Smearing bounds for a quantum plasma of two species

Point charges Z fill space on a rigid background of charge density −3/(4πr_s³), with Coulomb forces, in Hartree units. We bound the ground-state energy per particle, ε, at r_s = 0.08, 0.2, 4 and 8.

Species | Fixed share | Z | Mass | Statistics
A | 0.2 | 3 | 1 | Fermi, one flavour
B | 0.8 | 4 | 3 | Fermi, four flavours

Bounds are rounded outwards (lower ones down, upper ones up) unless marked ≈, and each species' trial energy is rounded up. Gaps come from the printed numbers.

Following Lieb and Narnhofer, smear each charge over a radius R, with a share Q(y) of it within yR. By Newton's theorem that lowers the repulsion, and with the self-energies Z²α/R added the electrostatic energy is positive. Here α = (1 + ∫₀¹Q²/y² dy)/2. The background costs ZβR²/(2r_s³) more, with β = ∫₀¹y² dQ. The best R = r_s∛(Zα/β) bounds the potential energy by −cZ^(5/3)/r_s, where c = (3/2)∛(α²β).

(a) The density ∝ (1 + 5y²)(1 − y²)²/y has Q = (4/3)y² + 2y⁴ − 4y⁶ + (5/3)y⁸, so Q²/y² = (16/9)y² + (16/3)y⁴ − (20/3)y⁶ − (104/9)y⁸ + (68/3)y¹⁰ − (40/3)y¹² + (25/9)y¹⁴. Then 2α = 1 + 16/27 + 16/15 − 20/21 − 104/81 + 68/33 − 40/39 + 5/27 = 666112/405405, and β = 2/3 + 4/3 − 3 + 4/3 = 1/3. So ∛(α/β) = 1.351 and c ≤ 0.9123.

(b) The density ∝ y(1 + 3y³)(1 − y⁴) has Q = (154/173)y⁴ + (264/173)y⁷ − (77/173)y⁸ − (168/173)y¹¹, so Q²/y² = (23716/29929)y⁶ + (81312/29929)y⁹ − (23716/29929)y¹⁰ + (69696/29929)y¹² − (92400/29929)y¹³ + (5929/29929)y¹⁴ − (88704/29929)y¹⁶ + (25872/29929)y¹⁷ + (28224/29929)y²⁰. Then 2α = 1 + 3388/29929 + 40656/149645 − 2156/29929 + 69696/389077 − 6600/29929 + 5929/448935 − 88704/508793 + 4312/89787 + 1344/29929 = 39793424/33071545, and β = 308/519 + 616/519 − 308/865 − 1848/2249 = 6776/11245. So ∛(α/β) = 0.9995 and c ≤ 0.9030.

(c) The density ∝ y³(1 + y)(1 − y) has Q = 4y⁶ − 3y⁸, so Q²/y² = 16y¹⁰ − 24y¹² + 9y¹⁴. Then 2α = 1 + 16/11 − 24/13 + 3/5 = 864/715, and β = 3 − 12/5 = 3/5. So ∛(α/β) = 1.002 and c ≤ 0.9042.

The uniform ball has α = β = 3/5 and c = 9/10, the best of these. Here ⟨Z^(5/3)⟩ = 0.2 × 6.24025 + 0.8 × 10.0794 = 9.31157, which one radius for all would raise to ∛(⟨Z²⟩²⟨Z⟩) = ∛(14.6² × 3.8) = 9.32173. Ideal Fermi seas bound the kinetic energy by (0.2 × 0.246336 + 0.8 × 0.0821119)/r_s² ≈ 0.114957/r_s². From above, fermions take the best of a Fermi sea, a polarized one and a polarized determinant of Gaussians on a bcc lattice. The species are either mixed but independent, or apart in neutral domains, and the table has each one's energy per particle.

r_s | 0.08 | 0.2 | 4 | 8
ε ≥, uniform balls of one radius | −87.0 | −39.08 | −2.091 | −1.047
ε ≥, (a) | −88.3 | −39.61 | −2.117 | −1.061
ε ≥, (b) | −87.2 | −39.17 | −2.095 | −1.050
ε ≥, (c) | −87.3 | −39.23 | −2.098 | −1.051
ε ≥, uniform balls with R ∝ ∛Z | −86.8 | −39.03 | −2.088 | −1.046
A mixed | 14.2 (sea) | −3.57 (sea) | −0.626 (crystal) | −0.332 (crystal)
B mixed | −36.3 (polarized) | −24.96 (crystal) | −1.932 (crystal) | −0.995 (crystal)
ε ≤, mixed | −26.2 | −20.68 | −1.670 | −0.862
A apart | 86.8 (sea) | 3.07 (sea) | −1.071 (crystal) | −0.583 (crystal)
B apart | −36.4 (polarized) | −25.89 (crystal) | −2.040 (crystal) | −1.051 (crystal)
ε ≤, apart | −11.7 | −20.09 | −1.846 | −0.957
best gap/(0.9⟨Z^(5/3)⟩/r_s) | 58% | 44% | 12% | 8.5%